Cutting a C₂₂H₁₆ hydrocarbon with four hexagons into fragments: lower bounds in the Hubbard model

The molecule is C₂₂H₁₆, with the SMILES c1ccc(-c2ccc3cccc(-c4ccccc4)c3c2)cc1. Its 22 carbons, numbered in that order, have one π orbital each, and the 25 bonds are 1–2–…–18, 19–20, 21–22, 1–22, 4–21, 5–20, 8–19, 12–19 and 13–18. The Hamiltonian is H = −t Σ hᵢⱼ + U Σ nᵢ↑nᵢ↓, where hᵢⱼ = Σσ (c†ᵢσ cⱼσ + h.c.) hops along a bond. Here t = 1 and U = 4, so energies are in units of t.

We bound E₀, the lowest energy of this finite lattice model with 22 π electrons, using interacting pieces of at most six atoms.

Bounds are rounded outwards (lower ones down, upper ones up), unless marked “about”. Gaps and percentages come from the printed numbers.

From above, the best determinant found, which breaks spin symmetry with |n↑ − n↓| up to 0.77, gives −11.570 and a matrix-product state of bond dimension 300 gives E₀ ≤ −14.293, with a hopping energy of −24.6. For a lower bound, put xᵢ = nᵢ − 1 and qᵢ = xᵢ²/2. Since Σxᵢ = 0, the on-site terms equal 4Σqᵢ. If H is cut into pieces, E₀ is at least the sum of their lowest eigenvalues, each taken over all electron numbers N and spins S (Anderson's bound).

Start with the stars (an atom and its neighbours). Each term is shared equally among those of the 22 pieces that contain it. Like pieces share a row.

piece | how many | N, S | energy ≥
−(1/2)(h₁₂ + h₂₃) + (4/3)(q₁ + q₂ + q₃) | 7 | 3, 1/2 | −0.7932
−(1/2)(h₂₃ + h₃₄) + (4/3)(q₂ + q₃) + q₄ | 8 | 3, 1/2 | −0.8247
−(1/2)(h₃₄ + h₄₅ + h₄,₂₁) + (4/3)(q₃ + q₂₁) + q₄ + q₅ | 4 | 4, 1 | −1.1152
−(1/2)(h₅,₂₀ + h₁₉,₂₀) + q₅ + q₁₉ + (4/3)q₂₀ | 1 | 3, 1/2 | −0.8558
−(1/2)(h₈,₁₉ + h₁₂,₁₉ + h₁₉,₂₀) + q₈ + q₁₂ + q₁₉ + (4/3)q₂₀ | 2 | 4, 1 | −1.1430

So E₀ ≥ −7×0.7932 − 8×0.8247 − 4×1.1152 − 0.8558 − 2×1.1430 = −19.7526. The pieces' ground states disagree: ⟨h₁₁,₁₂⟩ is 0.99 in {11, 12, 13, 19} but 1.32 in {10, 11, 12} (the symmetry-averaged trial state has 1.09), and ⟨q₁₂⟩ is 0.091 in {8, 12, 19, 20} but 0.183 in {11, 12, 13, 19} (the trial state has 0.127). Moving a little of a term to the piece where it contributes the higher energy raises the sum.

The next table tunes the shares, then adds a free-electron piece that spans the whole graph (its minimum is −Σ|one-electron levels|), and then lets overlapping pieces trade terms Sᵢ·Sⱼ, xᵢxⱼ and longer hops that cancel in the sum. A linking piece is a bond that those rings miss, with its neighbours if that makes at most six.

pieces | how many | atoms in each | equal | tuned | free piece | trades | gap/hopping energy | seconds
bonds | 25 | 2 | −32.70 | −32.63 | −25.23 | −25.23 | 44% | 2.2
stars | 22 | 3–4 | −19.76 | −17.34 | −17.34 | −17.18 | 12% | 3.1
connected triples | 34 | 3 | −21.44 | −19.49 | −19.15 | −19.13 | 20% | 6.5
hexagons with linking pieces | 6 | 6 | −17.17 | −16.15 | −16.14 | −15.91 | 6.6% | 14
connected sets of four | 53 | 4 | −21.27 | −16.76 | −16.76 | −16.19 | 7.7% | 18
bonds with all their neighbours | 25 | 4–6 | −19.34 | −16.40 | −16.40 | −15.82 | 6.2% | 31

For the bonds with all their neighbours, the three steps remove 58%, 0% and 11% of the equal shares' gap. Without the free piece, the tuned bonds do worse than simply dropping U, which gives about −30.47.

Here is a whole certificate on the hexagons with linking pieces, with the shares from the column “tuned” rounded. A piece's slack is its mean in the trial state less its bound.

piece | copies | N, S | energy ≥ | slack
−(h₁₂ + h₁,₂₂ + h₂₃ + h₂₁,₂₂) − 0.4(h₃₄ + h₄,₂₁) + 4(q₁ + q₂ + q₂₂) + 3.6(q₃ + q₂₁) − 0.2q₄ | 1 | 6, 0 | −3.004 | 0.082
−0.6(h₃₄ + h₄,₂₁) − h₄₅ − 0.5h₅₆ − 0.4h₅,₂₀ + 0.4(q₃ + q₂₁) + 4.2q₄ + 3.5q₅ + 0.5q₆ − 0.1q₂₀ | 1 | 6, 0 | −1.916 | 0.326
−0.5h₅₆ − 0.6h₅,₂₀ − (h₆₇ + h₇₈ + h₁₉,₂₀) − 0.7h₈,₁₉ + 0.5q₅ + 3.5q₆ + 4q₇ + 2.2q₈ + 2.5q₁₉ + 4.1q₂₀ | 1 | 6, 0 | −3.292 | 0.557
−(h₈₉ + h₉,₁₀ + h₁₀,₁₁) − 0.3h₈,₁₉ − 0.4h₁₁,₁₂ + 1.8q₈ + 4(q₉ + q₁₀ + q₁₁) − 0.2q₁₂ + 0.4q₁₉ | 1 | 5, 1/2 or 7, 1/2 | −2.414 | 0.307
−0.6h₁₁,₁₂ − (h₁₂,₁₃ + h₁₂,₁₉) − 0.4(h₁₃,₁₄ + h₁₃,₁₈) + 4.2q₁₂ + 3.4q₁₃ + 0.2(q₁₄ + q₁₈) + 1.1q₁₉ | 1 | 6, 0 | −2.256 | 0.491
−0.6(h₁₃,₁₄ + h₁₃,₁₈) − (h₁₄,₁₅ + h₁₅,₁₆ + h₁₆,₁₇ + h₁₇,₁₈) + 0.6q₁₃ + 3.8(q₁₄ + q₁₈) + 4(q₁₅ + q₁₆ + q₁₇) | 1 | 6, 0 | −3.273 | 0.098

So E₀ ≥ −3.004 − 1.916 − 3.292 − 2.414 − 2.256 − 3.273 = −16.155. The slacks add up to 1.861, which is this certificate's gap up to rounding, and 30% of that lies in the piece on {5, 6, 7, 8, 19, 20}. The best entry in the table of all the cuts gives −15.82 ≤ E₀ ≤ −14.293.